A nonomino in the magnetic field B = 2.5

· · · · ■
■ ■ ■ ■ ■
■ ■ ■ · ·

These unit squares have the origin at the picture's lower left corner. Bound the lowest eigenvalue λ₁ of the continuum (−i∇ − A)², with curl A = B and hard walls.

Bounds, including that on |A|, are rounded outwards (lower ones down, upper ones up). Percentages come from the printed bounds.

The flux is 2.5×9/2π = 3.58 quanta. Take A = B(0.1x − 0.7y + 0.7, 0.3x − 0.1y − 0.6).

hull corner | A/B | squared
(0, 2) | (−0.7, −0.8) | 1.13
(0, 0) | (0.7, −0.6) | 0.85
(3, 0) | (1, 0.3) | 1.09
(5, 1) | (0.5, 0.8) | 0.89
(5, 3) | (−0.9, 0.6) | 1.17
(4, 3) | (−1, 0.3) | 1.09

So |A| ≤ 1.09B, and by the triangle inequality no √λₙ moves faster than 1.09 per unit of B. If the bound so carried for level n exceeds Ritz value n − 1, Lehmann–Goerisch restores tight lower bounds below n. Each step thus spends at least one level. At B = 0, where Lehmann–Goerisch starts the chain from Liu's bound on a higher level, 3.4976 ≤ λ₁ ≤ 3.4978. Each row carries one bound to the next field, checks it against the Ritz value below it, and encloses λ₁ there.

at the old B | new B | carried bound | Ritz | λ₁
λ₂₆ ≥ 46.48 | 0.02 | (√46.48 − 0.0218)² ≥ 46.18 | λ₂₅ ≤ 45.02 | 3.497 to 3.498
λ₂₃ ≥ 43.02 | 0.08 | (√43.02 − 0.0654)² ≥ 42.16 | λ₂₂ ≤ 41.09 | 3.498 to 3.499
λ₂₁ ≥ 40.28 | 0.1 | (√40.28 − 0.0218)² ≥ 40.00 | λ₂₀ ≤ 39.12 | 3.498 to 3.499
λ₁₉ ≥ 38.12 | 0.28 | (√38.12 − 0.1962)² ≥ 35.73 | λ₁₈ ≤ 35.05 | 3.504 to 3.505
λ₁₈ ≥ 34.75 | 0.48 | (√34.75 − 0.218)² ≥ 32.22 | λ₁₇ ≤ 31.87 | 3.518 to 3.519
λ₁₆ ≥ 31.13 | 0.54 | (√31.13 − 0.0654)² ≥ 30.40 | λ₁₅ ≤ 29.84 | 3.523 to 3.524
λ₁₅ ≥ 29.64 | 0.72 | (√29.64 − 0.1962)² ≥ 27.54 | λ₁₄ ≤ 27.35 | 3.544 to 3.545
λ₁₃ ≥ 26.53 | 0.94 | (√26.53 − 0.2398)² ≥ 24.11 | λ₁₂ ≤ 23.90 | 3.577 to 3.578
λ₁₁ ≥ 23.39 | 1.16 | (√23.39 − 0.2398)² ≥ 21.12 | λ₁₀ ≤ 20.93 | 3.618 to 3.619
λ₁₀ ≥ 20.86 | 1.38 | (√20.86 − 0.2398)² ≥ 18.72 | λ₉ ≤ 18.49 | 3.668 to 3.669
λ₉ ≥ 18.46 | 1.58 | (√18.46 − 0.218)² ≥ 16.63 | λ₈ ≤ 16.49 | 3.720 to 3.721
λ₈ ≥ 16.42 | 1.68 | (√16.42 − 0.109)² ≥ 15.54 | λ₇ ≤ 15.47 | 3.749 to 3.750
λ₇ ≥ 15.42 | 1.92 | (√15.42 − 0.2616)² ≥ 13.43 | λ₆ ≤ 13.27 | 3.825 to 3.826
λ₆ ≥ 13.23 | 2.06 | (√13.23 − 0.1526)² ≥ 12.14 | λ₅ ≤ 12.03 | 3.873 to 3.875
λ₅ ≥ 12.01 | 2.3 | (√12.01 − 0.2616)² ≥ 10.26 | λ₄ ≤ 10.15 | 3.964 to 3.965
λ₄ ≥ 10.06 | 2.36 | (√10.06 − 0.0654)² ≥ 9.649 | λ₃ ≤ 9.402 | 3.989 to 3.990
λ₃ ≥ 9.356 | 2.5 | (√9.356 − 0.1526)² ≥ 8.445 | λ₂ ≤ 6.355 | 4.04761 to 4.04774

After 17 steps with 991 quintic functions (6.7 s), 4.04761 ≤ λ₁ ≤ 4.04774, a width of 0.024% of the magnetic shift, which is about 4.04774 − 3.4976 = 0.55014. Also 6.353 ≤ λ₂ ≤ 6.355. The Landau bound λ₁ ≥ B reaches 62% of λ₁, and the diamagnetic bound, which is the field-free 3.4976, reaches 86%. Uncertified, the field-free state has the position covariance C ≈ [0.321, 0.009; 0.009, 0.131], so its shift B² det C/tr C ≈ 0.580 in the best linear gauge is 1.05 times the true one.